Temple and Schur bounds for Cu₄ as a butterfly

All 4 sites are Cu²⁺ (s = 1/2). H = Σ J Sᵢ·Sⱼ over 5 bonds (model values, cm⁻¹):
J = 10 on 1–3, 1–4, 2–3
J = 9 on 1–2, 2–4
Bound E(S), the lowest energy of total spin S, and find the ground state's spin.

Bounds are rounded outwards (lower ones down, upper ones up), and the squared elements w and the terms of Schur's sum are rounded up. Errors and differences come from the printed numbers.

With S(…) summing spins, H is H₀ = 10 S₁·S(3,4) + 9 S(1,3,4)·S₂ plus V = S₂·S₃. If S(3,4) and S(1,3,4) have spins a and b, H₀ has Kambe's levels ε = −5 a(a+1) + 0.5 b(b+1) + 4.5 S(S+1) − 7.125. Also S₂·S₃ ≥ −(1/2)×(1/2 + 1) = −0.75.

By Weyl, a sector's nth level is at least its nth ε − 0.75; ρ is this bound for n = 2. Its first Kambe state has ⟨H⟩ = η ≥ E, where each bond of V adds J × projection factors × the dot product of the groups it joins. V's squared elements w to other states follow from 6j symbols, and only nonzero ones are listed. Temple gives E ≥ η − Σw/(ρ − η) if η < ρ. The Schur complement gives E ≥ L if L < ρ and Σ w/(ε − 0.75 − L) ≤ η − L.

S = 1, 3 multiplets: (a, b) = (1, 1/2) at ε = −7.75, (1, 3/2) at −6.25, (0, 1/2) at 2.25.
  η = −7.75 + 1×(2/3)×(1/4) = −91/12, between −7.583334 and −7.583333, and ρ = −7.
  To (1, 3/2) at −6.25: w < 0.055556
  To (0, 1/2) at 2.25: w < 0.020834
  Temple: E ≥ −7.583334 − 0.07639/0.583333 ≥ −7.7143.
  Schur: L = −7.6687 works, as 0.055556/0.6687 + 0.020834/9.1687 ≤ 0.083081 + 0.002273 = 0.085354 ≤ 0.085366.

S = 0, 2 multiplets: (a, b) = (1, 1/2) at ε = −16.75, (0, 1/2) at −6.75.
  η = −16.75 + 1×(2/3)×(−3/4) = −17.25, and ρ = −7.5.
  To (0, 1/2) at −6.75: w = 3/16 = 0.1875
  Temple: E ≥ −17.25 − 0.1875/9.75 ≥ −17.2693.
  Schur: L = −17.2692 works, as 0.1875/9.7692 ≤ 0.0192 ≤ 0.0192.

Diagonalization certifies −7.64611 ≤ E(1) ≤ −7.64610. Errors from that upper end, relative to η − E ≈ −7.583333 + 7.6461 = 0.062767, with Schur and Ritz keeping the lowest Kambe states exactly:
  Weyl: ≥ −8.5 (1360%)
  Temple: ≥ −7.7143 (109%)
  1 state: ≥ −7.6687 (36%), ≤ −7.583333 (100%)
  2 states: ≥ −7.64659 (0.78%), ≤ −7.6403 (9.2%)

For other spins Weyl gives E(2) ≥ 11 from (1, 3/2). So S = 0 is lowest, by between −7.64611 + 17.25 = 9.60389 and −7.6461 + 17.2692 = 9.6231 cm⁻¹.